Concavity in a coupling for the quantum dimer model on a graph of twelve sites and 16 bonds

The bonds ⟨ij⟩ are 1–2, 1–3, 2–4, 3–4, 3–5, 4–6, 4–7, 5–7, 6–8, 6–9, 7–9, 8–10, 9–10, 9–11, 10–12, 11–12. The states are the coverings of all sites by disjoint bonds. Each way of re-pairing two dimers has amplitude −t, and adds v to the energy of the covering that allows it. Bound the lowest eigenvalue E(v) over the whole range given, and at its midpoint the ground-state mean O of dH/dv, which is the number of possible re-pairings.
  (a) t = 1; −5 ≤ v ≤ −1
  (b) t = 1; 1 ≤ v ≤ 5
  (c) t = 1; −1 ≤ v ≤ 1

Bounds are rounded outwards (lower ones down, upper ones up). Percentages come from the rounded numbers as printed.

(a) No off-diagonal element is positive, so by Perron–Frobenius some ground state is nonnegative and has every symmetry. Up to the site permutation (1 12)(2 11)(3 10)(4 9)(5 8)(6 7), the amplitudes (with their weights) are ψ₁ on [1–2 3–4 5–7 6–8 9–10 11–12] (1), ψ₂ on [1–2 3–4 5–7 6–8 9–11 10–12] (2), ψ₃ on [1–2 3–4 5–7 6–9 8–10 11–12] (2), ψ₄ on [1–2 3–5 4–6 7–9 8–10 11–12] (1), ψ₅ on [1–2 3–5 4–7 6–8 9–11 10–12] (2), ψ₆ on [1–2 3–5 4–7 6–9 8–10 11–12] (1), ψ₇ on [1–3 2–4 5–7 6–8 9–11 10–12] (1). The weight w counts the configurations that share an amplitude. H is symmetric for the squared norm Σ wψ², and ⟨H⟩ = Σ wψ(Hψ)/Σ wψ². On the amplitudes, H acts as
  (Hψ)₁ = 4vψ₁ − 2ψ₂ − 2ψ₃
  (Hψ)₂ = −ψ₁ + 3vψ₂ − ψ₅ − ψ₇
  (Hψ)₃ = −ψ₁ + 3vψ₃ − ψ₅ − ψ₆
  (Hψ)₄ = vψ₄ − ψ₆
  (Hψ)₅ = −ψ₂ − ψ₃ + 2vψ₅
  (Hψ)₆ = −2ψ₃ − ψ₄ + 3vψ₆
  (Hψ)₇ = −2ψ₂ + 2vψ₇

For any positive ψ, the lowest level is a weighted average of the entry-by-entry ratios Hψ/ψ, as the overlap of ψ with that nonnegative ground state shows. So the least ratio is a lower bound (Barta). Barta's bound at the two ends:
  at v = −5, ψ = (41, 8, 8, 1, 2, 3, 2) gives Hψ = (−852, −165, −166, −8, −36, −62, −36) and E ≥ −852/41 ≥ −20.79
  at v = −1, ψ = (58, 29, 31, 5, 15, 22, 15) gives Hψ = (−352, −175, −188, −27, −90, −133, −88) and E ≥ −176/29 ≥ −6.07
A minimum of linear functions is concave, so in between E lies above the chord through these bounds: E ≥ −2.39 + 3.68v.

The trial state (14, 4, 4, 0, 1, 2, 1) gives
  E ≤ [−224 − 128 − 136 − 16 − 16 − 8 + (784 + 96 + 96 + 4 + 12 + 2)v]/(196 + 32 + 32 + 2 + 4 + 1) = (−528 + 994v)/267,
so −13.430 ≤ E(−3) ≤ −13.14. The midpoint's ground state is a trial state at both ends, so E(midpoint ± s) ≤ E(midpoint) ± sO. Thus (−6.07 + 13.14)/2 ≤ O ≤ (−13.14 + 20.79)/2, or 3.535 ≤ O ≤ 3.825. Numerically (uncertified) E(−3) ≈ −13.149 and O ≈ 3.715, so the range is 7.8% of |O|.

(b) Now
  (Hψ)₁ = 4vψ₁ − 2ψ₂ − 2ψ₃
  (Hψ)₂ = −ψ₁ + 3vψ₂ − ψ₅ − ψ₇
  (Hψ)₃ = −ψ₁ + 3vψ₃ − ψ₅ − ψ₆
  (Hψ)₄ = vψ₄ − ψ₆
  (Hψ)₅ = −ψ₂ − ψ₃ + 2vψ₅
  (Hψ)₆ = −2ψ₃ − ψ₄ + 3vψ₆
  (Hψ)₇ = −2ψ₂ + 2vψ₇

Barta's bound at the two ends:
  at v = 1, ψ = (1, 1, 1, 1, 1, 1, 1) gives Hψ = (0, 0, 0, 0, 0, 0, 0) and E ≥ 0
  at v = 5, ψ = (1, 1, 1, 58, 1, 6, 1) gives Hψ = (16, 12, 7, 284, 8, 30, 8) and E ≥ 142/29 ≥ 4.89
The chord gives E ≥ −1.2225 + 1.2225v.

The trial state (0, 0, 0, 6, 0, 1, 0) gives
  E ≤ [−6 − 6 + (36 + 3)v]/(36 + 1) = (−12 + 39v)/37,
so 2.445 ≤ E(3) ≤ 2.84. The ends then give (4.89 − 2.84)/2 ≤ O ≤ (2.84)/2, or 1.025 ≤ O ≤ 1.420. Numerically E(3) ≈ 2.828 and O ≈ 1.061, so the range is 37% of |O|.

(c) Now
  (Hψ)₁ = 4vψ₁ − 2ψ₂ − 2ψ₃
  (Hψ)₂ = −ψ₁ + 3vψ₂ − ψ₅ − ψ₇
  (Hψ)₃ = −ψ₁ + 3vψ₃ − ψ₅ − ψ₆
  (Hψ)₄ = vψ₄ − ψ₆
  (Hψ)₅ = −ψ₂ − ψ₃ + 2vψ₅
  (Hψ)₆ = −2ψ₃ − ψ₄ + 3vψ₆
  (Hψ)₇ = −2ψ₂ + 2vψ₇

Barta's bound at the two ends:
  at v = −1, ψ = (58, 29, 31, 5, 15, 22, 15) gives Hψ = (−352, −175, −188, −27, −90, −133, −88) and E ≥ −176/29 ≥ −6.07
  at v = 1, ψ = (1, 1, 1, 1, 1, 1, 1) gives Hψ = (0, 0, 0, 0, 0, 0, 0) and E ≥ 0
The chord gives E ≥ −3.035 + 3.035v.

The trial state (14, 10, 10, 3, 7, 8, 7) gives
  E ≤ [−560 − 560 − 580 − 24 − 280 − 184 − 140 + (784 + 600 + 600 + 9 + 196 + 192 + 98)v]/(196 + 200 + 200 + 9 + 98 + 64 + 49) = (−2328 + 2479v)/816,
so −3.035 ≤ E(0) ≤ −2.85. The ends then give (2.85) ≤ O ≤ (−2.85 + 6.07), or 2.850 ≤ O ≤ 3.220. Numerically E(0) ≈ −2.854 and O ≈ 3.043, so the range is 12% of |O|.